Choosing N-representability conditions beyond P, Q and G: 11 electrons in 8 orbitals of NC···H···F with H 1.29 Å from C and 1.16 Å from F

The reacting complex NC···H···F, with H 1.29 Å from C and 1.16 Å from F, in a straight line. It lies along z. Bond lengths in Å: C–N 1.14. We keep 11 electrons in 8 localized ROHF/def2-SVP orbitals of the doublet, and freeze the other 12. Filled in the mean field: 1 = σ(H–F), 2 = σ(H–C), 3 = πy(C–N), 4 = px(F), 5 = py(F). Half filled: 6 = πx(C–N). Empty: 7 = πy*(C–N), 8 = σ*(C–H–F).

H = Σ h_pq E_pq + ½ Σ (pq|rs)(E_pq E_rs − δ_qr E_ps), where E_pq = a_p†a_q + b_p†b_q, and a and b annihilate up and down electrons. Our bounds are for this finite model, defined by these rounded integrals, with h_pq = h_qp, (pq|rs) = (qp|rs) = (rs|pq) and all others zero. Repulsion integrals under 3 were replaced by their mean field. All energies are in millihartree.
h11 = −5936, h22 = −4310, h33 = −3546, h44 = −5383, h55 = −5388, h66 = −3532, h77 = −3346, h88 = −4187, h12 = −51, h18 = −569, h28 = 181, h35 = −7, h37 = −293, h46 = 81, h57 = 93
(11|11) = 924, (11|22) = 348, (11|33) = 197, (11|44) = 753, (11|55) = 755, (11|66) = 195, (11|77) = 228, (11|88) = 637, (22|22) = 677, (22|33) = 393, (22|44) = 270, (22|55) = 269, (22|66) = 383, (22|77) = 476, (22|88) = 519, (33|33) = 563, (33|44) = 168, (33|55) = 168, (33|66) = 523, (33|77) = 531, (33|88) = 278, (44|44) = 868, (44|55) = 785, (44|66) = 167, (44|77) = 190, (44|88) = 495, (55|55) = 873, (55|66) = 166, (55|77) = 190, (55|88) = 495, (66|66) = 579, (66|77) = 496, (66|88) = 272, (77|77) = 553, (77|88) = 333, (88|88) = 668
(12|12) = 11, (14|14) = 69, (15|15) = 69, (18|18) = 147, (23|23) = 21, (26|26) = 18, (27|27) = 57, (28|28) = 90, (36|36) = 24, (37|37) = 149, (38|38) = 4, (45|45) = 43, (48|48) = 17, (58|58) = 17, (67|67) = 15, (68|68) = 4, (78|78) = 12
(11|12) = −5, (11|18) = 152, (11|28) = −100, (11|37) = 41, (11|46) = −25, (11|57) = −22, (22|12) = 12, (22|18) = −80, (22|28) = 75, (22|35) = 4, (22|37) = 119, (22|46) = 9, (22|57) = 7, (33|12) = −8, (33|18) = −33, (33|28) = 67, (33|35) = −3, (33|37) = −57, (33|46) = 13, (33|57) = 11, (44|12) = −20, (44|18) = 177, (44|28) = −70, (44|37) = 30, (44|46) = −33, (44|57) = −27, (55|12) = −20, (55|18) = 178, (55|28) = −70, (55|37) = 30, (55|46) = −29, (55|57) = −31, (66|12) = −8, (66|18) = −31, (66|28) = 65, (66|35) = −3, (66|37) = −60, (66|46) = 15, (66|57) = 10, (77|12) = −7, (77|18) = −42, (77|28) = 85, (77|46) = 13, (77|57) = 10, (88|12) = 28, (88|18) = −30, (88|28) = −65, (88|35) = 3, (88|37) = 77, (88|46) = −8, (88|57) = −6
(12|18) = −32, (12|28) = −19, (13|27) = −3, (14|16) = −3, (14|24) = −3, (14|48) = 27, (15|25) = −3, (15|27) = 4, (15|58) = 27, (17|23) = −3, (17|27) = −5, (18|28) = 3, (18|37) = −13, (18|46) = −11, (18|57) = −11, (23|27) = 32, (23|38) = 8, (23|78) = 14, (24|26) = 3, (24|48) = −3, (25|27) = 3, (25|58) = −3, (26|68) = 7, (27|38) = 13, (27|78) = 22, (28|37) = 29, (28|46) = 6, (28|57) = 4, (35|37) = 4, (36|67) = −6, (38|78) = 7

How cheaply can we bound the energy E of the lowest doublet to within 5? The variational 2-RDM (two-electron reduced density matrix) lower bound, or bootstrap, is a semidefinite program. Its unknowns are the one- and two-body moments (expectation values), and it minimizes ⟨H⟩ under conditions that the true state meets. The moments that it finds, the minimizer, need not be those of any state. They can be taken real, and averaged over spin rotations and the changes of orbitals' signs that leave H unchanged. For an open shell, averaging over rotations makes the program smaller but the bound weaker. We start with the sum rules ⟨N⟩ = 11, ⟨E_pq N⟩ = 11⟨E_pq⟩ and ⟨S²⟩ = ¾, and with ⟨O†O⟩ ≥ 0 for every O that removes two electrons (the P condition), adds two (Q) or moves one (G). At each step we try further conditions, going on to larger ones, up to a limit, if none gains much. We shortlist them by their results, and from that list keep the cheapest that meets the target, or else the cheapest that gains at least two thirds as much as the best.

For orbital 1, say, α1 = a1†a1, β1 = b1†b1, α1′ = 1 − α1, n1 = E11, m1 = 2 − n1, q1 = n1 − 1, S1 is its spin, and s1 and d1 project on single and double occupation. A configuration lists the number of electrons in each orbital. The upper bound comes from a truncated configuration-interaction (CI) trial state, here CI with at most one singly occupied orbital, at −29967.88. Its main configurations, with their weights rounded down, are 22222100 96.8%, 22022120 2.4%, 02222102 0.36%, 20222120 0.17%, 20222102 0.15%. We build several such states with the help of full CI, which is affordable here, and pick one with a small error. Full CI also guides the search, by showing how much is left to gain. Numbers are computed in floating point unless they are called proved. Proved bounds are rounded outwards. Unproved energies and gains can be off by 1 in their last digit, as we round them so that they add up. Working uses the printed numbers, an expectation value given without working uses the unrounded moments, and a 0 may be a small number rounded.

Step 1. P, Q and G give −29984.18, which leaves a gap of 16.30. We show a few of the moments, rounded, in units of 10⁻⁴. We mostly pick ones that differ a lot from the trial state's, or that a test below depends on.
moment | meaning | trial state | minimizer
d8 | σ*(C–H–F) doubly occupied | 54 | 106
q6 | excess electrons in πx(C–N) | 0 | 1094
s6 | πx(C–N) singly occupied | 10000 | 8901
m1n8 | holes in σ(H–F) times electrons in σ*(C–H–F) | 149 | 297
m2n8 | holes in σ(H–C) times electrons in σ*(C–H–F) | 63 | 344
S2·S8 | spin correlation of σ(H–C) and σ*(C–H–F) | 0 | −41
E73 | an electron from πy(C–N) to πy*(C–N) | 0 | 316
Against the trial state, the minimizer changes the terms of H that move no electrons by +33.8. Among the others, it saves most on moving an electron from πy(C–N) to πy*(C–N) (−7.0), then two electrons from σ(H–C) and πy(C–N) to πy*(C–N) and σ*(C–H–F) (−6.7), then an electron from σ(H–C) to σ*(C–H–F) (−6.6).

To find the numbered tests, we scan thousands of simple inequalities at the minimizer, and pick a few that it breaks, favouring short ones with a large estimated gain.

(1) X = α1′ + β2′ − β8 takes integer values, so X(X − 1) ≥ 0.
⟨½X(X − 1)⟩ = ⟨β8 + α1′β2′ − α1′β8 − β2′β8⟩ = 120 + 15 − 67 − 100 = −32, which is impossible. The trial state gives 0.8.

(2) W = 3 S1·S8 + 2 S2·S8 vanishes unless σ*(C–H–F) has an unpaired electron. If only orbital 1 has one too, W ≥ −9/4, and if only 2 has, W ≥ −3/2. If both have, W is 5/4 in the quartet and −5/4 ± ½√7 in the doublets. So, rounding down, W ≥ −(21/8) s8.
⟨(21/8) s8 + 3 S1·S8 + 2 S2·S8⟩ = (21/8)(29) + 3(−23) + 2(−41) ≈ −75, which is impossible. The trial state gives 0.

(3) The spin of σ(H–C) can couple to σ*(C–H–F) only while that holds one electron, and S2·S8 is −¾ in a singlet and ¼ in a triplet. So S2·S8 ≥ −¾ s8.
⟨¾ s8 + S2·S8⟩ = ¾(29) + (−41) = −19.25, which is impossible. The trial state gives 0.

Erdahl's T1 condition is ⟨O†O + OO†⟩ ≥ 0 for any sum O of products of three annihilators. The three-body terms cancel. Braces limit O to some orbitals. Three sets in braces give the orbitals for each of O's three factors. Doublet or quartet limits O to that spin. We can ask that a few orbitals have a positive reduced density matrix, with only the electron numbers and spins that the other orbitals can complete. Its higher moments are new unknowns, shared with any other condition on those orbitals.
A condition's cost is its number of Lagrange multipliers: one for an equation or inequality, and r(r + 1)/2 for each spin block with r rows, which makes 6304 for P, Q and G. Its least eigenvalue is that of its matrix at the current minimizer, in the moments' units, with a row for each distinct product of operators. Its gain is the rise in the bound when we add it and solve again. A density matrix has a row for each allowed state. Higher moments are chosen to make the least eigenvalue as large as possible, even where kept conditions share them.
To search for good orbitals for a type of condition, we estimate the gains of many choices, solve with up to three of the most promising, and list the best. Other candidates may just take the orbitals of a numbered test. In all we solve with 14 conditions, and list 10.
condition | cost | least eigenvalue | gain
(1) alone | 1 | – | 0.58
(3) alone | 1 | – | 0.22
(2) alone | 1 | – | 0.57
(3) for every choice of orbitals | 56 | – | 0.38
(1) for every choice of orbitals | 168 | – | 0.75
doublet T1 on {3,8}{1,2,3}{1,2,8} | 171 | −49 | 1.76
density matrices of {1,2,8}, {2,3,7}, {3,6,7} and {3,7,8} | 416 | −9.6 | 7.56
T1 on {2,8}{1,2,3,7}{1,3,7,8} | 573 | −73 | 4.23
density matrix of {2,3,7,8} | 847 | −3.5 | 5.39
T1 on {1,2,4,7,8} | 875 | −53 | 2.53
We keep the density matrices of {1,2,8}, {2,3,7}, {3,6,7} and {3,7,8}, and the gap falls to 8.74.

Step 2.
moment | meaning | trial state | minimizer
q6 | excess electrons in πx(C–N) | 0 | 258
s6 | πx(C–N) singly occupied | 10000 | 9689
m2q6 | holes in σ(H–C) times excess electrons in πx(C–N) | 0 | 143
S4·S8 | spin correlation of px(F) and σ*(C–H–F) | 0 | 14
E82E73 | electrons from σ(H–C) to σ*(C–H–F) and from πy(C–N) to πy*(C–N) | 0 | −703

(4) X = α6 + α7 − α2′ − α3′ takes integer values, so X(X − 1) ≥ 0.
⟨½X(X − 1)⟩ = ⟨α2′ + α3′ + α2′α3′ − α2′α6 − α2′α7 − α3′α6 − α3′α7 + α6α7⟩ = 89 + 292 + 17 − 81 − 52 − 171 − 273 + 155 = −24, which is impossible. The trial state gives 7.8.

(5) While px(F) holds one electron, the other orbitals have spin 0 or 1, to make ½ in all. Then S4·S = ½(S² + S4² − (S − S4)²) is ¾ or −¼. So S4·S ≤ ¾ s4.
⟨S4·S⟩ = ⟨¾ s4 + S1·S4 + S2·S4 + S3·S4 + S4·S5 + S4·S6 + S4·S7 + S4·S8⟩ = ¾(164) + (−1) + 14 + 1 + 0 + (−1) + 0 + 14 = 150
⟨¾ s4 − S4·S⟩ = ¾(164) − 150 = −27, which is impossible. The trial state gives 0.

T2 is like T1, but for products of a creator followed by two annihilators. T2′ extends T2 by letting each of its two squares add its own single annihilators, on any of the same orbitals, to O.
We solve with 13 conditions, and list 9.
condition | cost | least eigenvalue | gain
(5) alone | 1 | – | 0.04
T1 on {1,2,7,8} | 220 | −8.7 | 0.22
quartet T2 on {2,3,7,8} | 300 | −23 | 0.45
density matrices of {1,2,3}, {1,2,6}, {1,3,8} and {2,3,8} | 416 | −1.1 | 0.34
density matrices of all pairs | 420 | −2.7 | 0.02
T2′ on {1,2,3} | 606 | −7.9 | 0.03
T1 on {1,2,8}{1,3,7,8}{2,3,7,8} | 796 | −22 | 0.85
density matrix of {2,3,7,8} | 847 | −0.94 | 1.66
density matrix of {2,3,6,7} | 847 | −0.47 | 0.91
We keep the density matrix of {2,3,7,8}, and the gap falls to 7.08.

Step 3.
moment | meaning | trial state | minimizer
q6 | excess electrons in πx(C–N) | 0 | 205
s6 | πx(C–N) singly occupied | 10000 | 9770
m2n8 | holes in σ(H–C) times electrons in σ*(C–H–F) | 63 | 169
S4·S8 | spin correlation of px(F) and σ*(C–H–F) | 0 | 11
E82E73 | electrons from σ(H–C) to σ*(C–H–F) and from πy(C–N) to πy*(C–N) | 0 | −653

(6) X = α1′ + α2′ + β4′ + β5′ − α8 takes integer values, so X(X − 1) ≥ 0.
⟨½X(X − 1)⟩ = ⟨α8 + α1′α2′ + α1′β4′ + α1′β5′ − α1′α8 + α2′β4′ + α2′β5′ − α2′α8 + β4′β5′ − β4′α8 − β5′α8⟩ = 92 + 4 + 3 + 1 − 51 + 15 + 4 − 45 + 0 − 29 − 8 = −14, which is impossible. The trial state gives 0.

(7) Let T = S4 + S5, the spin of px(F) and py(F), and R = S − T. They must couple to spin ½, so T·S = ½(S² + T² − R²) is 0 if T² = 0, and otherwise has these ranges: T² = ¾, −¼ to ¾; T² = 2, −½ to 1. So T² − T·S ≥ 0.
⟨T·R⟩ = ⟨S1·S4 + S2·S4 + S3·S4 + S4·S6 + S4·S7 + S4·S8 + S1·S5 + S2·S5 + S3·S5 + S5·S6 + S5·S7 + S5·S8⟩ = −1 + 10 + 4 + 0 + (−1) + 11 + 0 + 4 + 0 + 2 + (−5) + 1 = 25
With T·S = T² + T·R, ⟨T² − T·S⟩ = ⟨−T·R⟩ = −25, which is impossible. The trial state gives 0.

We solve with 15 conditions, and list 10.
condition | cost | least eigenvalue | gain
(6) alone | 1 | – | 0.19
(7) alone | 1 | – | 0.12
(7) for every choice of orbitals | 28 | – | 0.15
T1 on {1,2,3,7} | 220 | −3.6 | 0.02
density matrices of all pairs | 420 | −1.7 | 0.02
doublet T1 on {2,3,7}{1,2,7,8}{1,3,7,8} | 741 | −5.2 | 0.04
T1 on {1,2,7}{1,3,7,8}{2,3,7,8} | 796 | −5.1 | 0.15
density matrix of {1,2,6,8} | 847 | −0.59 | 1.22
density matrix of {2,3,6,7} | 847 | −0.26 | 0.51
quartet T2 on {1,2,6,7,8} | 1275 | −5.1 | 0.20
We keep the density matrix of {1,2,6,8}, and the gap falls to 5.86.

Step 4. The unit is now 10⁻⁵.
moment | meaning | trial state | minimizer
q6 | excess electrons in πx(C–N) | 2 | 1301
s6 | πx(C–N) singly occupied | 99998 | 98293
m2n8 | holes in σ(H–C) times electrons in σ*(C–H–F) | 630 | 1283
m4n8 | holes in px(F) times electrons in σ*(C–H–F) | 17 | 424
E82E73 | electrons from σ(H–C) to σ*(C–H–F) and from πy(C–N) to πy*(C–N) | 0 | −6654
Against the trial state, the minimizer changes the terms of H that move no electrons by +11.0. Among the others, it saves most on moving two electrons from σ(H–C) and πy(C–N) to πy*(C–N) and σ*(C–H–F) (−4.4), then an electron from πy(C–N) to πy*(C–N) (−2.1), then an electron from σ(H–F) to σ*(C–H–F) (−2.1).

(8) X = α1′ + α2′ + α4′ + β5′ − α8 takes integer values, so X(X − 1) ≥ 0.
⟨½X(X − 1)⟩ = ⟨α8 + α1′α2′ + α1′α4′ + α1′β5′ − α1′α8 + α2′α4′ + α2′β5′ − α2′α8 + α4′β5′ − α4′α8 − β5′α8⟩ = 840 + 15 + 19 + 11 − 479 + 57 + 35 − 357 + 1 − 95 − 103 = −56, which is impossible. The trial state gives 0.

We solve with 26 conditions, and list 12. From a long list like this one we also drop some at random, but never the best of all.
condition | cost | least eigenvalue | gain
(8) alone | 1 | – | 0.01
T1 on {1,2,5,8} | 220 | −13 | 0.00
density matrices of all pairs | 420 | −2.5 | 0.00
doublet T1 on {2,7,8}{1,2,3,8}{1,3,7,8} | 741 | −35 | 0.01
density matrix of {2,3,6,7} | 847 | −2.3 | 0.32
density matrix of {1,2,3,8} | 847 | −2.1 | 0.23
T2′ on {1,3,8}†{1,2,7}{2,3,8} | 2191 | −72 | 0.05
T1 on {1,2,3,6,7,8} | 2695 | −42 | 0.02
T1 on {1,2,3,4,5,7,8} | 6958 | −52 | 0.06
all of T1 | 15792 | −75 | 0.12
T2 on {1,2,3,4,6,7,8}†{1,2,8}{1,2,3,6,7,8} | 21525 | −136 | 0.49
T2′ on {1,2,3,4,5,7,8}†{1,2,7,8}{1,2,3,4,5,7,8} | 51366 | −242 | 1.24
We keep T2′ on {1,2,3,4,5,7,8}†{1,2,7,8}{1,2,3,4,5,7,8}, and the gap falls to 4.62.

These four additions cost 53476, and meet the target. Leaving out each addition in turn would lose 0.75, 0.16, 0.14 and 1.24. So the density matrix of {1,2,6,8}, the costliest that the target can spare, could now be dropped, which would save 847 and leave a gap of 4.76. For comparison, P, Q and G would leave 9.75 with all of T1 at a cost of 15792, or 3.83 with all of T2′ at a cost of 164856.

For the member of the multiplet with Sz = S, which S₊ annihilates, instead of the average over rotations, P, Q and G alone would cost 18200 and leave an energy gap of 11.62.

For the conditions that we kept, the Lagrange multipliers write H as a constant plus terms with nonnegative expectation values (a sum-of-squares certificate, too long to print). Rounding them and the trial state, checking in exact arithmetic and rounding the result outwards proves −29972.51 ≤ E ≤ −29967.88.
Evaluating the certificate in the trial state shows where the remaining gap is, rounded so as to add up: 0.03 in P, 0.27 in Q, 1.65 in G, 0.11 in the density matrices of {1,2,8}, {2,3,7}, {3,6,7} and {3,7,8}, 0.34 in the density matrix of {2,3,7,8}, 0.19 in the density matrix of {1,2,6,8} and 2.03 in T2′ on {1,2,3,4,5,7,8}†{1,2,7,8}{1,2,3,4,5,7,8}. Full CI gives −29971.57, so 3.69 of the gap is the trial state's own error.